The best order of 7 unequal ions in a linear harmonic trap

7 classical particles move on the x axis: 2 of kind A (charge q = 1, trap energy 0.5x² + 0.1x), 2 of kind B (charge q = 1, trap energy 0.5x² − 0.1x), 1 of kind C (charge q = 2, trap energy x² + 0.2x) and 2 of kind D (charge q = 2, trap energy x² − x). A pair at distance r adds qq′/r. Find the order in the ground state, and enclose its energy E₀.

Bounds, including the cost of other orders, are rounded outwards (lower ones down, upper ones up), and the closest rival's energy down and its slack up. Percentages come from the printed bounds.

In a fixed order each pair energy is convex in x′ − x, so it lies above its tangent at trial positions, a constant force qq′/r². The particles then decouple. With G the net force on one from the others and the linear term, minimizing kx²/2 − Gx, where k = q, gives E ≥ E_trial − Σ (kx − G)²/(2k) for that whole order. Take AACBBDD at −2.69, −1.87, −0.96, −0.12, 0.52, 1.38, 2.56. For each later particle, a row gives the distance, the pair energy and the force on that particle.
A₁ | 0.82, 1.21951, 1.487 | 1.73, 1.15607, 0.668 | 2.57, 0.38911, 0.151 | 3.21, 0.31153, 0.097 | 4.07, 0.4914, 0.121 | 5.25, 0.38095, 0.073
A₂ | 0.91, 2.1978, 2.415 | 1.75, 0.57143, 0.327 | 2.39, 0.41841, 0.175 | 3.25, 0.61538, 0.189 | 4.43, 0.45147, 0.102
C₃ | 0.84, 2.38095, 2.834 | 1.48, 1.35135, 0.913 | 2.34, 1.7094, 0.731 | 3.52, 1.13636, 0.323
B₄ | 0.64, 1.5625, 2.441 | 1.5, 1.33333, 0.889 | 2.68, 0.74627, 0.278
B₅ | 0.86, 2.32558, 2.704 | 2.04, 0.98039, 0.481
D₆ | 1.18, 3.38983, 2.873
particle | G | kx | slack
A₁ | −2.697 | −2.69 | 2.5×10⁻⁵
A₂ | −1.821 | −1.87 | 0.0012
C₃ | −1.918 | −1.92 | 1.0×10⁻⁶
B₄ | −0.196 | −0.12 | 0.0029
B₅ | 0.541 | 0.52 | 0.00022
D₆ | 2.761 | 2.76 | 2.5×10⁻⁷
D₇ | 5.13 | 5.12 | 2.5×10⁻⁵
The rows' pair energies sum to 3.94857 + 4.25449 + 6.57806 + 3.6421 + 3.30597 + 3.38983, and the trap adds 10.26050. The minimum for AACBBDD is therefore in [35.3751, 35.3796].

trial for AACBBDD | lower | upper | gap/E₀
equal spacing 0.9 from −2.9, matched to the equilibrium | 29.7 | 36.2 | 18%
equilibrium rounded to 0.1 | 34.76 | 35.42 | 1.9%
equilibrium rounded to 0.01 | 35.3751 | 35.3796 | 0.013%
equilibrium rounded to 0.001 | 35.379196 | 35.379246 | 0.00014%

The closest rival, AABCBDD, taken at −2.71, −1.89, −1.19, −0.36, 0.48, 1.36, 2.55, has the unbalanced forces 0.037, −0.087, 0.051, −0.019, 0.04, 0.008, −0.02, so it can't go below its energy less its slack, 35.538 − 0.007 = 35.531. Certifying all 630 orders at their equilibria, in interval arithmetic, took 1.1 s. The table has the lowest 14 and the highest two.
rank | order | spacings | E, at least
1 | AACBBDD | 0.82, 0.90, 0.84, 0.64, 0.86, 1.18 | 35.379241
2 | AABCBDD | 0.81, 0.71, 0.83, 0.84, 0.88, 1.19 | 35.537
3 | ACABBDD | 1.05, 0.85, 0.64, 0.63, 0.85, 1.18 | 35.540
4 | ACBABDD | 1.05, 0.86, 0.62, 0.64, 0.86, 1.18 | 35.666
5 | ABACBDD | 0.82, 0.68, 0.83, 0.84, 0.88, 1.19 | 35.676
6 | AACBDBD | 0.83, 0.91, 0.85, 0.85, 0.84, 0.97 | 35.723
7 | ABCABDD | 0.83, 0.88, 0.82, 0.65, 0.86, 1.18 | 35.723
8 | ACBBADD | 1.05, 0.86, 0.63, 0.62, 0.86, 1.18 | 35.792
9 | AABBCDD | 0.81, 0.70, 0.64, 0.80, 1.10, 1.20 | 35.813
10 | BAACBDD | 0.78, 0.69, 0.84, 0.84, 0.88, 1.19 | 35.836
11 | ABCBADD | 0.83, 0.88, 0.82, 0.63, 0.87, 1.18 | 35.851
12 | CAABBDD | 0.91, 0.65, 0.63, 0.63, 0.85, 1.18 | 35.860
13 | ACABDBD | 1.05, 0.86, 0.66, 0.84, 0.84, 0.97 | 35.873
14 | BACABDD | 0.79, 0.89, 0.82, 0.65, 0.86, 1.18 | 35.886
629 | DDBABAC | 1.08, 0.73, 0.56, 0.57, 0.60, 0.86 | 44.00
630 | DDBBAAC | 1.08, 0.73, 0.56, 0.56, 0.60, 0.86 | 44.11
The first equilibrium's energy is at most 35.379242. So 35.379241 ≤ E₀ ≤ 35.379242, and the ground state is AACBBDD. Any other order costs at least 0.15 more, about 0.42% of E₀.